A Landau-level droplet of ten bosons at L = 33 with V₀, V₂ and V₄ repulsion: bounds from smaller clusters

Ten bosons in the plane are restricted to one Landau level, with orbitals of angular momentum 0, 1, 2, … and total angular momentum L = 33, which leaves 5,888 states. A pair of relative angular momentum m (even) has the energy V_m = 1 at m = 0, 0.5 at m = 2, 0.25 at m = 4 and 0 beyond. Bound the least interaction energy E.

Bounds are rounded outwards (lower ones down, upper ones up), the certificate's constant down, and the first term of each S(x) up. Gaps come from the printed numbers.

The energy is Σ V_m n_m, where n_m ≥ 0 is the mean number of pairs with that m, so conditions on the n_m bound it from below. The m of the 45 pairs sum to 10/2 times the part of L that isn't in the centre of mass, so Σ m n_m ≤ 10·33/2 = 165, a mean m ≤ 11/3. The optimum, on the convex hull of V_m, is n₂ = 26.25 and n₆ = 18.75, with V₂ = 0.5 and V₆ = 0, so E ≥ 26.25·0.5 + 18.75·0 → 13.12.

The guiding-centre structure factor at wave number √x is a mean square. Averaged over directions, that says S(x) = 5 exp(x/2) + Σ n_m L_m(x) ≥ 0, with Laguerre's L_m. With the first term rounded up, that optimum has S(1) ≈ 8.25 + 26.25·(−0.500) + 18.75·(−0.257) ≈ −9.7. Imposing it at 19 points up to x = 5 gives 14.94, at n₀ ≈ 7.28, n₂ ≈ 15.33 and n₆ ≈ 22.39 (rounded afterwards). The rounded certificate is V_m ≥ 0.7884 − 0.115 m + 0.211 L_m(0.8) for m = 0, 2, …, 32, so E ≥ 45·0.7884 − 0.115·165 − 0.211·7.46 ≥ 14.92. The unrounded certificate, which isn't printed, proves the stronger 14.94.

Clusters give another bound. Let e_k(M) be the least energy of k particles with angular momentum M. Any k of the ten have the same energy per pair as the whole, and a mean internal M ≤ 33(k − 1)/9, so the lower convex hull of e_k over all M ≤ 33 bounds that energy. Only M near the mean are listed, but the hull also takes in the others, bounded by diagonalization or by the hull for k − 1.
k = 3, mean M ≤ 22/3: for M = 3 to 12, e₃ ≥ 1.875, 1.7812, 1.5468, 1.125, 1.1249, 0.8437, 0.5856, 0.5856, 0.5833, 0.2267. The hull rests on M = 6 and 9, so E ≥ (45/3)·[(5/9)·1.125 + (4/9)·0.5856] ≥ 13.27.
k = 4, mean M ≤ 11: for M = 6 to 16, e₄ ≥ 3.3454, 3.0937, 2.683, 2.4776, 2.3307, 2.0061, 1.669, 1.669, 1.4866, 1.2941, 1.0911. The hull rests on M = 8 and 12, so E ≥ (45/6)·[(1/4)·2.683 + (3/4)·1.669] ≥ 14.41.
k = 5, mean M ≤ 44/3: for M = 10 to 19, e₅ ≥ 4.8575, 4.608, 4.1431, 3.9906, 3.6121, 3.2369, 3.2259, 3.0476, 2.6609, 2.6041. The hull rests on M = 12 and 15, so E ≥ (45/10)·[(1/9)·4.1431 + (8/9)·3.2369] ≥ 15.01.

From above, the best single configuration, in the orbitals 3⁹ 6¹ (exponents are occupations), has n₀, n₂, …, n₁₄ ≈ 14.20, 6.75, 7.59, 13.50, 2.95, 0, 0, 0 and, from all its unrounded n_m, E ≤ 19.48. Diagonalization gives 10.30, 9.16, 7.18, 15.02, 2.84, 0.41, 0.08, 0.005 and E ≤ 16.69.
bound | largest matrix | E ≥ | gap/16.69 | time
pairs | 1 | 13.12 | 21% | –
pairs and S(x) | 1 | 14.94 | 10% | 10 ms
k = 3 | 19 | 13.27 | 20% | 9 ms
k = 4 | 64 | 14.41 | 14% | 9 ms
k = 5 | 333 | 15.01 | 10% | 60 ms

For L = 30 to 35, the best of these methods, rerun at each L (reaching k = 8, 7, 6, 5, 5 and 5, with clusters capped at 1,600 states), put E in [17.55, 17.79], [16.79, 17.79], [15.95, 17.28], [15.01, 16.69], [14.47, 16.33], [14.08, 16.04].